A moment bootstrap for the Hubbard model on the square bilayer at n = 1/3

Spin-½ electrons move on an infinite two-dimensional lattice with sites A and B in each cell. Each cell's bonds, with the far end's cell offset in brackets, are of two types:
  α: A–A(1,0), B–B(1,0), A–A(0,1), B–B(0,1), with t = 1
  β (between the layers): A–B, with t = 0.5
Each site has five bonds.

  H = −Σ_bonds t T_ij + Σ_sites U d_i,

with T_ij = Σ_σ (c†_iσ c_jσ + h.c.), n_i = n_i↑ + n_i↓ and d_i = n_i↑ n_i↓. Here U = 4. There are n = 1/3 electrons per site, or 2/3 per cell, and e is the ground-state energy per site. Which families of operators raise the lower bound on e most?

Bounds on e are rounded outwards (lower ones down, upper ones up), and a tiny safety margin can shift even round values. Gaps and percentages come from the rounded bounds.

For any operators O_a, the matrix ⟨O_a† O_b⟩ is positive semidefinite. The expectation values (moments) of a ground state averaged over the symmetries of H obey this. So the least energy of all symmetric moments that do, and that have the given density, is a lower bound, which a sum of squares certifies. Sites are named by position, so B10 is site B of cell (1,0). The equation of motion
  [c↑(A11), H] = −[c↑(A01) + c↑(A10) + c↑(A12) + c↑(A21)] + 4 n↓(A11) c↑(A11) − 0.5 c↑(B11)
suggests which O to try.

Positive density matrices on single bonds, kept throughout, give e ≥ −1.5001. At that optimum the amplitudes g = ⟨c†_i↑ c_j↑⟩ around a site have Σg² = 5 × 0.167² ≈ 0.139, about at Pauli's limit ⟨n↑⟩(1 − ⟨n↑⟩) = 0.167 × 0.833 ≈ 0.139. Operators are taken from windows: those of radius 0 to 2, counted in bonds, around the sites A00 A01 hold 2, 10 and 26 sites. Taking as O every c_i and c†_i in the largest window gives −1.1205. That optimum has Σg² = 4 × 0.130² + 0.082² ≈ 0.074. The site is empty, spin up, spin down or doubly occupied with probabilities 0.667, 0.1665, 0.1665 and 0, for which Cauchy–Schwarz allows 0.1665(√0.667 + √0)² ≈ 0.111. Adding b_iσ = (2n_i,−σ − 1)c_iσ gives −1.0725. With windows of radius 0, 1 and 2 this bound is −1.5001, −1.1631 and −1.0725.

Upper bounds come from trial states. Uncorrelated sites, filled at random so as to minimize just the on-site terms, have energy 0. A Hartree–Fock state with no appreciable local spins and about equal densities on all sites gives e ≤ −0.9290. Separate strips holding 4/5 of the bonds, in matrix-product states of bond dimension 50, give e ≤ −0.8228. A gap is the distance from a lower bound to −0.9290, relative to the energy 0.9290 gained over the uncorrelated sites.

Each round now tries every remaining family and keeps the best. One-site operators fill the window of radius 2, and the others that of radius 1, which has 12 bonds. Here a pair i, j is a bond; a triple i, j, k is any three connected sites; l is two bonds from i; ñ_i = n_i − 1; S is the spin. Adjoints and all spin components are included. The 4-site ρ is the density matrix of the sites A00 B00 A01 B01. A ground state also has ⟨[H, O]⟩ = 0, which is tried for number-conserving O of low degree whose equation needs no new moments. Trials above a size limit were skipped. Each entry is the rise of the rounded lower bound, in percent of the distance 0.1435 from −1.0725 to the upper bound, and 0 stands for anything under 0.05.
family | new moments at first | round 1 | round 2 | round 3 | round 4 | round 5
{n_i, n_i², S_i, c†_i c_j} | 186 | 0 | 0.1 | 0.1 | 0 | 0
{c_i c_i, c_i c_j} | 68 | 0 | 0 | 0 | 0 | 0.5
ñ_i c_j | 125 | 9.8 | 0.5 | 0.5 | 0.1 | not tried
S_i c_j | 157 | 14.7 | kept | kept | kept | kept
c†_i c_j c_j | 125 | 0.5 | 0.4 | 0.4 | 0.2 | kept
S_i S_j | 38 | 0 | 0 | 0 | 0 | 0
S_i b_j | 157 | 8.4 | 0.3 | 0.5 | kept | kept
c_i c_j c_k | 401 | 0 | 0 | 0 | 0 | not tried
S_i c_l | 368 | 2.4 | 0.5 | kept | kept | kept
4-site ρ | 275 | 0.1 | 0.1 | 0.1 | 0 | not tried
⟨[H, O]⟩ = 0 | 0 | no equations | no equations | no equations | no equations | 0.1
Once c†_i c_j c_j is in, the gain from {c_i c_i, c_i c_j} grows from 0% to 0.5%. Most of what ñ_i c_j offered in round 1 is also supplied by S_i c_j. Most of what S_i b_j offered in round 1 is also supplied by S_i c_j.

In the ladder each row adds to those above it. The last columns are some uncertified means at one optimum. Sums and limits use their unrounded values.
added | moments | largest matrix | seconds for this solve alone | lower bound | gap | d_i | T_ij on α | T_ij on β | S_i·S_j on α | S_i·S_j on β | Σg² | its Cauchy–Schwarz limit
bonds only | 18 | 4 | <0.1 | −1.5001 | 61% | 0.000 | 0.667 | 0.667 | 0.000 | 0.000 | 0.139 | 0.111
c_i | 36 | 26 | <0.1 | −1.1205 | 21% | 0.000 | 0.519 | 0.329 | −0.012 | −0.027 | 0.074 | 0.111
b_i | 72 | 52 | <0.1 | −1.0725 | 15% | 0.003 | 0.504 | 0.309 | −0.062 | −0.134 | 0.069 | 0.125
S_i c_j | 229 | 76 | 0.3 | −1.0514 | 13% | 0.010 | 0.506 | 0.320 | −0.020 | −0.005 | 0.070 | 0.134
S_i c_l | 717 | 116 | 2 | −1.0507 | 13% | 0.011 | 0.506 | 0.321 | −0.024 | −0.011 | 0.071 | 0.134
S_i b_j | 1127 | 140 | 5 | −1.0500 | 13% | 0.011 | 0.507 | 0.321 | −0.025 | −0.011 | 0.071 | 0.134
c†_i c_j c_j | 1436 | 164 | 7 | −1.0497 | 13% | 0.011 | 0.507 | 0.321 | −0.024 | −0.011 | 0.071 | 0.134
{c_i c_i, c_i c_j} | 1491 | 164 | 7 | −1.0490 | 13% | 0.011 | 0.506 | 0.320 | −0.024 | −0.011 | 0.071 | 0.134

From the bound −1.0490 after round 5, leaving out c_i costs 0.1497; b_i costs 0.0109; S_i c_j costs 0.0087; S_i c_l costs 0.0011; c†_i c_j c_j costs 0.0010; {c_i c_i, c_i c_j} costs 0.0007; S_i b_j costs 0.0002.

The gap 0.1200 of the best bound splits among the terms of H by the difference of their uncertified means:
term | coefficient per site | mean in the bound | in the best trial state | part of the gap
d_i | 4 | 0.0110 | 0.0278 | 0.067
T_ij on α bonds | −2 | 0.5065 | 0.4937 | 0.026
T_ij on β bonds | −0.25 | 0.3201 | 0.2112 | 0.027

Result: −1.0490 ≤ e ≤ −0.9290, a gap of 13%.